Ground-state phase diagram of the 4-state Potts model on the hexagonal lattice of chains

The infinite hexagonal lattice of chains consists of the integer points (x, y, z), with metric R² = 3x² + 3xy + 3y² + 2z². Each site has one of 4 colours s, and H = Σ J δ(sᵢ, sⱼ), counting each pair once, with couplings labelled by symmetry class.

class | R² | example | pairs per site
1 | 2 | (0,0,0) to (0,0,1) | 1
2 | 3 | (0,0,0) to (1,0,0) | 3
3 | 5 | (0,0,0) to (1,0,1) | 6

Bound the ground-state energy per site, E₀, for all real J₁, J₂ and J₃.

With spatial averages P = ⟨δ(sᵢ, sⱼ)⟩, the energy per site is E = J₁P₁ + 3J₂P₂ + 6J₃P₃. An inequality that holds in every state of a small cluster can be averaged over all the cluster's symmetry images. That makes it a linear constraint on these moments in any configuration, periodic or not. Below, a, b, c, … are the values on a cluster's sites, in order, and brackets give the classes of their pairs.

On the right triangle a (0,0,0), b (1,0,0), c (0,0,1) [ac in class 1; ab in 2; bc in 3], weights −1, 1, 1 give ⟨Σ N²⟩ = 3 − 2P₁ − 2P₂ + 2P₃ ≥ 1, or L₁ = 1 − P₁ − P₂ + P₃ ≥ 0. Here N is the total weight of the sites of one colour, and 4 integers with a given sum have the least Σ N² when as equal as possible.
On the triangle a (0,0,0), b (0,1,0), c (1,0,1) [ab in 2; ac, bc in 3], weights 1, 1, −1 give ⟨Σ N²⟩ = 3 + 2P₂ − 4P₃ ≥ 1, or L₂ = 1 + P₂ − 2P₃ ≥ 0.
On the sites of L₁, weights 1, −1, 1 give ⟨Σ N²⟩ = 3 + 2P₁ − 2P₂ − 2P₃ ≥ 1, or L₃ = 1 + P₁ − P₂ − P₃ ≥ 0.
On a (0,0,0), b (1,0,0), c (0,1,0), d (0,0,1), e (1,0,1) [ad, be in 1; ab, ac, bc, de in 2; ae, bd, cd, ce in 3], weights 1, 1, 1, −1, −1 give ⟨Σ N²⟩ = 5 − 4P₁ + 8P₂ − 8P₃ ≥ 1, or L₄ = 1 − P₁ + 2P₂ − 2P₃ ≥ 0.
On a (0,0,0), b (1,0,0), c (0,1,0), d (0,0,1), e (1,0,1), f (0,1,1) [ad, be, cf in 1; ab, ac, bc, de, df, ef in 2; ae, af, bd, bf, cd, ce in 3], unit weights give ⟨Σ N²⟩ = 6 + 6P₁ + 12P₂ + 12P₃ ≥ 4+4+1+1, or L₅ = −2 + 3P₁ + 6P₂ + 6P₃ ≥ 0.

These, with the obvious P₁ ≥ 0, P₂ ≥ 0 and P₃ ≥ 0, enclose a polytope with 8 vertices. As E is linear, its least value at a vertex bounds E₀ from below.

vertex | k with Lₖ = 0 | P₁ | P₂ | P₃ | E
I | 1, 2, 3, 4 | 1 | 1 | 1 | J₁ + 3J₂ + 6J₃
II | 1, 3 | 0 | 1 | 0 | 3J₂
III | 2, 3 | 0 | 1/3 | 2/3 | J₂ + 4J₃
IV | 1, 4 | 1 | 0 | 0 | J₁
V | 2, 4 | 0 | 0 | 1/2 | 3J₃
VI | 5 | 0 | 1/3 | 0 | J₂
VII | 5 | 0 | 0 | 1/3 | 2J₃
VIII | 5 | 2/3 | 0 | 0 | 2J₁/3

Periodic structures realize these:
I: colour 1 everywhere.
II: colour 1 where z ≡ 0 mod 2; otherwise colour 2 (2-site cell).
III: colour 1 where y + z ≡ 0 mod 2; otherwise colour 2 (2-site cell).
IV: colour 1 where x − y ≡ 0 mod 3; colour 2 for 2; otherwise colour 3 (3-site cell).
V: colour 1 where x − y − z ≡ 0 mod 3; colour 2 for 1; otherwise colour 3 (3-site cell).
VI: colour 1 where 2y + z ≡ 0 mod 4; colour 2 for 1; colour 3 for 3; otherwise colour 4 (4-site cell).
VII: colour 1 at (0,0,0); colour 2 at (0,1,0); colour 3 at (0,1,1); otherwise colour 4, with periods (1,0,1), (1,0,−1), (−1,2,1) (4-site cell).
VIII: colour 1 where 2x − 2y + 3z ≡ 0 mod 6; colour 2 for 3; colour 3 for 1, 4; otherwise colour 4 (6-site cell).

As all 8 are realized, the bound is always exact. A realized vertex is a ground state wherever no adjacent vertex (in brackets) is lower, for example:
II: J₁ + 6J₃ ≥ 0 (I), 2J₃ ≥ J₂ (III), J₁ ≥ 3J₂ (IV), J₂ ≤ 0 (VI).
III: J₁ + 2J₂ + 2J₃ ≥ 0 (I), J₂ ≥ 2J₃ (II), J₂ + J₃ ≤ 0 (V).
IV: J₂ + 2J₃ ≥ 0 (I), 3J₂ ≥ J₁ (II), 3J₃ ≥ J₁ (V), J₁ ≤ 0 (VIII).
V: J₁ + 3J₂ + 3J₃ ≥ 0 (I), J₂ + J₃ ≥ 0 (III), J₁ ≥ 3J₃ (IV), J₃ ≤ 0 (VII).
VI: J₂ ≥ 0 (II), 2J₃ ≥ J₂ (VII), 2J₁ ≥ 3J₂ (VIII).
VII: J₃ ≥ 0 (V), J₂ ≥ 2J₃ (VI), J₁ ≥ 3J₃ (VIII).
VIII: J₁ ≥ 0 (IV), 3J₂ ≥ 2J₁ (VI), 3J₃ ≥ J₁ (VII).

The last table starts from the box in which each moment has its own range, and admits the Lₖ by cluster size. It counts the region's vertices and those that a structure realizes. The searches whose results were kept took 0.02 s, with candidate clusters and inequalities already listed.

inequalities | vertices | realized | relative volume
none | 8 | 3 | 2.66
up to 3 sites | 7 | 5 | 1.25
up to 5 sites | 6 | 5 | 1.03
up to 6 sites | 8 | 8 | 1.00